Four spin-½ electrons on Haldane's sphere at 2l = 5 with softened Coulomb repulsion in the n = 1 level, total spin 1

N = 4 spin-½ electrons share the 6 orbitals of one Landau level on a sphere, a finite shell with l = 5/2. That is the value 2l = (3/2) N − 1 of the singlet ν = 2/3 state. With n_m the number of pairs of angular momentum 2l − m (spin triplets for odd m, singlets otherwise), and Haldane's pseudopotentials V_m as coefficients,
H = 0.4037 n₀ + 0.39 n₁ + 0.3807 n₂ + 0.373 n₃ + 0.3674 n₄ + 0.3644 n₅.
These are the rounded values for 1/√(r² + 4) (in units of e²/εℓ) in the n = 1 Landau level, with r the chord in magnetic lengths ℓ and radius √(3/2). There is no neutralizing background. Bound the lowest energy E with total spin S = 1.

Bounds are rounded outwards (lower ones down, upper ones up), and the certificate's constant down. Gaps come from the printed numbers, and the shares of the excess are rounded to sum to 100%.

The 6 numbers n_m ≥ 0 sum to 6, of which S(S + 1)/2 + 3N(N − 2)/8 = 4 are triplets. Spread evenly over the pair states they give 2.3122, the mean energy of all 105 states with S = S_z = 1. The best S = 1 vector in 16 occupation states (20 ms) gives E ≤ 2.2809. Gaps to the upper bound are given as shares of the 0.0313 gained below that mean.

Minimizing ⟨H⟩ over mean n_m, under conditions that every state obeys, bounds E from below. The rank-k density multipole has the square G_k = 4 + 2 Σ R_k(m) n_m ≥ 0, where the 6j symbol in R_k(m) = 6(−1)^m{5/2 5/2 5−m; 5/2 5/2 k} makes it a polynomial in x = (5 − m)(6 − m)/17.5 − 1: R₁ = x, R₂ = (105 x² + 6 x − 35)/64. The spin density gives G′_k = 12 + 2 (Σ_triplet − 3 Σ_singlet) R_k n_m ≥ 0.
With G₁ alone, the minimum 2.2768 has n₁ = 3.3, n₄ = 2 and n₅ = 0.7, where R₁ ≈ 0.143, −0.886, −1.000 and G₁ = 0.
With G₁, …, G₃ alone, the minimum 2.2774 has n₁ ≈ 3.10, n₃ = 23/35, n₄ = 2 and n₅ = 0.24, where R₃ ≈ −0.452, 0.414, −0.314, −1.000 and G₁ = G₃ = 0.
Each row gives the bound, and the multipole that its minimum violates most (relative to its constant term), both from unrounded n_m.
conditions | E ≥ | gap | worst multipole | time
G_k, k ≤ 1 | 2.2768 | 13% | G₃ = −1.6 | <1 ms
G_k, k ≤ 2 | 2.2768 | 13% | G₃ = −1.6 | <1 ms
G_k, k ≤ 3 | 2.2774 | 11% | all ≥ 0 | <1 ms
all G_k, G′_k | 2.2774 | 11% | all ≥ 0 | <1 ms
Onsager's choice, subtracting the potential's own multipole expansion, gives 2.2763 (gap 15%).

A rounded certificate for the full linear program subtracts
0.01102 G₁ + 0.00037 G₃ + 0.00002 (triplets − 4)
from H, leaving the constant −0.04548 and pair energies ≥ 0.38715. So E ≥ 6·0.38715 − 0.04548 ≥ 2.2774. The best trial state's excess of 0.0035 over that sits, by unrounded values, in G₁ (75%), G₃ (15%), n₂ (5%) and n₀ (4%), with the other 1% in smaller terms.

For cubic O, O†O + OO† has no three-body part, so it constrains the n_m too. Its positivity for O = a†a†a† (T1: 10 blocks up to 2×2, 20 ms) leaves the bound as it is. Adding O = a†a†a (T2: 15 blocks up to 6×6, 40 ms) gives 2.2779 (gap 9.6%). In all, 2.2779 ≤ E ≤ 2.2809, with the lower bound from the run with T2, whose own certificate isn't printed.

The mean n_m at each optimum, and the structure factor from all the unrounded n_m (uncertified):
m | x | spread evenly | linear program | + T1, T2 | best trial
0 | 0.71 | 1.05 | 0 | 0.00 | 0.20
1 | 0.14 | 2.40 | 3.10 | 2.65 | 2.40
2 | −0.31 | 0.67 | 0 | 0.88 | 0.87
3 | −0.66 | 1.33 | 0.66 | 0.71 | 0.94
4 | −0.89 | 0.29 | 2.00 | 1.12 | 0.93
5 | −1.00 | 0.27 | 0.24 | 0.65 | 0.66
G_k/4 for k = 1, …, 5, linear program: 0, 1.03, 0, 0.55, 1.44.
+ T1, T2: 0.00, 0.88, 0.22, 1.04, 0.97.
Best trial: 0.06, 0.94, 0.35, 1.03, 0.86.

The same conditions, spin by spin:
S | E ≥ | E ≤
0 | 2.2781 | 2.2787
1 | 2.2779 | 2.2809
2 | 2.2775 | 2.2776
So the ground state has S = 2.